Anticommutators of three-fermion operators for the Hubbard model on an infinite decorated chain of five sites per cell

The number of electrons is free. h is the hopping below for each spin, plus U(n↑ − ½)(n↓ − ½) on each site of one cell. H is the sum of h over all shifts of the site numbers by multiples of 5. Enclose the ground-state energy per cell, e₀, for
  (a) the hopping (−4c₁†c₅ − 3c₂†c₅ − 2c₃†c₅ − 4c₃†c₆ − 3c₃†c₇ − 2c₃†c₈ − 2c₃†c₉ − 2c₄†c₅ − 2c₄†c₇ + h.c.), with U = 8, 8, 8, 16, 16 site by site
  (b) the hopping (−4c₁†c₅ − c₂†c₅ − 4c₃†c₅ − 2c₃†c₆ − c₃†c₇ − 4c₃†c₈ − c₃†c₉ − 2c₄†c₅ − 2c₄†c₇ + h.c.), with U = 8
  (c) the hopping (−4c₁†c₅ − 3c₂†c₅ − c₃†c₅ − 4c₃†c₆ − 3c₃†c₇ − 4c₃†c₈ − 3c₃†c₉ − c₄†c₅ − 4c₄†c₇ + h.c.), with U = 24
  (d) the hopping (−2c₁†c₅ − 4c₂†c₅ − 2c₃†c₅ − 4c₃†c₆ − 4c₃†c₇ − c₃†c₈ − c₃†c₉ − 2c₄†c₅ − c₄†c₇ + h.c.), with U = 24, 24, 16, 16, 24 site by site

Bounds are rounded outwards (lower ones down, upper ones up). Percentages come from the rounded numbers as printed.

(a) For the annihilator χ of one site and spin, let ζ = 2n − 1 for the opposite spin there. Let η be (U/8)ζχ plus each neighbour's annihilator times a share of that bond's hopping. Then η†η + ηη† is the number r², the sum of the squared coefficients. With A = rχ + η and B = rχ − η, A†A + BB† = 2r(r + K), where K is the site's shares of the bonds plus half its interaction. So K ≥ −r. Take, for one translate of each site,
  at c₆, η = ζc₆ − (3/2)c₃ − (3/2)c₁₀, r² = 1 + 9/4 + 9/4 = 11/2
  at c₇, η = ζc₇ − c₃ − c₄ − c₁₀, r² = 1 + 1 + 1 + 1 = 4
  at c₈, η = ζc₈ − c₃ − c₁₀ − (5/2)c₁₁ − 2c₁₂ − c₁₃ − c₁₄, r² = 1 + 1 + 1 + 25/4 + 4 + 1 + 1 = 61/4
  at c₉, η = 2ζc₉ − c₃ − c₁₀ − c₁₂, r² = 4 + 1 + 1 + 1 = 7
  at c₅, η = 2ζc₅ − (5/2)c₁ − 2c₂ − c₃ − c₄, r² = 4 + 25/4 + 4 + 1 + 1 = 65/4
Each bond's two shares add up to its hopping, so H is the sum of the K over sites and spins, and e₀ ≥ −2(√22/2 + 2 + √61/2 + √7 + √65/2) = −4 − 2√7 − √22 − √61 − √65 ≥ −29.8545.

For an upper bound, use a product of dimers, between which hopping has mean 0. A dimer with hopping t and repulsions U and U′ has the ground-state energy −√(4t² + (U + U′)²/16), and a lone electron has −U/4. Take the dimers 2–5 and 3–6 in every cell, and one electron on each remaining site. Then e₀ ≤ −√(36 + 36) − √(64 + 16) − 4 = −4 − 6√2 − 4√5 ≤ −21.4295.

Hence −29.8545 ≤ e₀ ≤ −21.4295, a gap of 113% of the trial energy's depth below the level of separate atoms (at −14).

(b) Take, for one translate of each site,
  at c₆, η = ζc₆ − (1/2)c₃ − c₁₀, r² = 1 + 1/4 + 1 = 9/4
  at c₇, η = ζc₇ − (1/2)c₃ − c₄ − (1/2)c₁₀, r² = 1 + 1/4 + 1 + 1/4 = 5/2
  at c₈, η = ζc₈ − 2c₃ − 2c₁₀ − (3/2)c₁₁ − (1/2)c₁₂ − 2c₁₃ − (1/2)c₁₄, r² = 1 + 4 + 4 + 9/4 + 1/4 + 4 + 1/4 = 63/4
  at c₉, η = ζc₉ − (1/2)c₃ − (1/2)c₁₀ − c₁₂, r² = 1 + 1/4 + 1/4 + 1 = 5/2
  at c₅, η = ζc₅ − 3c₁ − (1/2)c₂ − 2c₃ − (3/2)c₄, r² = 1 + 9 + 1/4 + 4 + 9/4 = 33/2
So e₀ ≥ −2(3/2 + √10/2 + 3√7/2 + √10/2 + √66/2) = −3 − 3√7 − 2√10 − √66 ≥ −25.3859.

Take the dimers 1–5, 4–7, 6–10, 8–13 and 9–12, repeated every ten sites. Averaging over two cells, e₀ ≤ (−√(64 + 16) − √(16 + 16) − √(64 + 16) − √(64 + 16) − √(16 + 16))/2 = −4√2 − 6√5 ≤ −19.0732.

Hence −25.3859 ≤ e₀ ≤ −19.0732, a gap of 70% of the trial energy's depth below the level of separate atoms (at −10).

(c) Take, for one translate of each site,
  at c₆, η = 3ζc₆ − (3/2)c₃ − 2c₁₀, r² = 9 + 9/4 + 4 = 61/4
  at c₇, η = 3ζc₇ − (3/2)c₃ − 2c₄ − (3/2)c₁₀, r² = 9 + 9/4 + 4 + 9/4 = 35/2
  at c₈, η = 3ζc₈ − 2c₃ − (1/2)c₁₀ − (5/2)c₁₁ − (3/2)c₁₂ − 2c₁₃ − 2c₁₄, r² = 9 + 4 + 1/4 + 25/4 + 9/4 + 4 + 4 = 119/4
  at c₉, η = 3ζc₉ − c₃ − (1/2)c₁₀ − 2c₁₂, r² = 9 + 1 + 1/4 + 4 = 57/4
  at c₅, η = 3ζc₅ − 2c₁ − (3/2)c₂ − (1/2)c₃ − (1/2)c₄, r² = 9 + 4 + 9/4 + 1/4 + 1/4 = 63/4
So e₀ ≥ −2(√61/2 + √70/2 + √119/2 + √57/2 + 3√7/2) = −3√7 − √57 − √61 − √70 − √119 ≥ −42.5727.

Take the dimers 1–5, 4–7, 6–10, 8–13 and 9–12, repeated every ten sites. Averaging over two cells, e₀ ≤ (−√(64 + 144) − √(64 + 144) − √(64 + 144) − √(64 + 144) − √(64 + 144))/2 = −10√13 ≤ −36.0555.

Hence −42.5727 ≤ e₀ ≤ −36.0555, a gap of 108% of the trial energy's depth below the level of separate atoms (at −30).

(d) Take, for one translate of each site,
  at c₆, η = 3ζc₆ − 2c₃ − c₁₀, r² = 9 + 4 + 1 = 14
  at c₇, η = 3ζc₇ − 2c₃ − (1/2)c₄ − 2c₁₀, r² = 9 + 4 + 1/4 + 4 = 69/4
  at c₈, η = 2ζc₈ − (1/2)c₃ − c₁₀ − 2c₁₁ − 2c₁₂ − (1/2)c₁₃ − (1/2)c₁₄, r² = 4 + 1/4 + 1 + 4 + 4 + 1/4 + 1/4 = 55/4
  at c₉, η = 2ζc₉ − (1/2)c₃ − (1/2)c₁₀ − (1/2)c₁₂, r² = 4 + 1/4 + 1/4 + 1/4 = 19/4
  at c₅, η = 3ζc₅ − c₁ − 2c₂ − c₃ − (3/2)c₄, r² = 9 + 1 + 4 + 1 + 9/4 = 69/4
So e₀ ≥ −2(√14 + √69/2 + √55/2 + √19/2 + √69/2) = −2√14 − √19 − √55 − 2√69 ≥ −35.8717.

Take the dimers 2–5 and 3–6 in every cell, and one electron on each remaining site. Then e₀ ≤ −√(64 + 144) − √(64 + 100) − 4 = −4 − 4√13 − 2√41 ≤ −31.2284.

Hence −35.8717 ≤ e₀ ≤ −31.2284, a gap of 89% of the trial energy's depth below the level of separate atoms (at −26).